Ground state of 4 particles with the Coulomb repulsion 1/r in a 2D harmonic trap

4 identical classical particles move in 2 dimensions, each with the energy U = ρ²/2 at distance ρ from the centre. Each of the 6 pairs adds v = 1/r, with r the straight-line distance. Enclose the lowest energy E₀ over all configurations.

Bounds are rounded outwards (lower ones down, upper ones up). Gaps come from the printed bounds.

The tangent in r² at r = 1.59 gives v ≥ 0.94339 − 0.12439r² (rounded outwards). As Σ_pairs r² ≤ 4 Σρ², each particle is left with U − 0.49756ρ² ≥ 0, and E₀ ≥ 5.660. A regular 4-gon at ρ = 0.99 has the distances 1.4, 1.98. Unrounded, they give v = 0.71425, 0.50505, with U = 0.49005, so E₀ ≤ 5.82730.

The best of 600 numerical descents (4 mirror lines), with its particles grouped by ρ, and with distances and energies from the unrounded positions:
particles | ρ | azimuths φ (°) | nearest r | ΣU | Σv within
4 | 0.985 | 0 90 180 270 | 1.394 | 1.942392 | 3.884784
The total, verified and rounded up, gives E₀ ≤ 5.82718.

Let K(x, x′) = Σ_m K_m(ρ, ρ′) cos m(φ − φ′). If each K_m is a positive semidefinite form in a few functions of ρ, then Σ_ij K, with i = j included, is a sum of squares. Subtracting it and sharing the one-body terms among the pairs gives E₀ ≥ 6 min [v − 2K(x, x′) + W(x) + W(x′)] with W = [U − K(x, x)]/3. With functions adapted to the trial configuration above, a semidefinite program picks K at sampled positions, and the minimum is then bounded rigorously on small cells, and far out by the growth of U. Its dual, the relaxed optimum, is a pair distribution that no configuration need have. The table gives its (uncertified) particle count and mean ρ. Gaps are relative to 4a|v′(a)| = 2.88, with a = 1.39 the median nearest distance.
functions for m = 0, 1, … | relaxed optimum | lower bound | gap | seconds
2 1 | 4 at 0.98 | 5.669 | 5.5% | 5.2
3 1 1 | 4 at 0.95 | 5.7872 | 1.4% | 5.5
4 2 2 1 1 | 4 at 0.98 | 5.82706 | 0.0042% | 6.0

A harmonic costs nothing on a thin ring where its own sum vanishes. On the trial's largest row, the unrounded angles give Σ_ij cos m(φ − φ′) = 0, 0, 0, 16 for m = 1 to 4. Most of the best kernel's gap of 0.00012 is lost in passing from sampled positions to whole cells.

In all, 5.82706 ≤ E₀ ≤ 5.82718, a gap of 0.0042% against the tangent's 5.8%.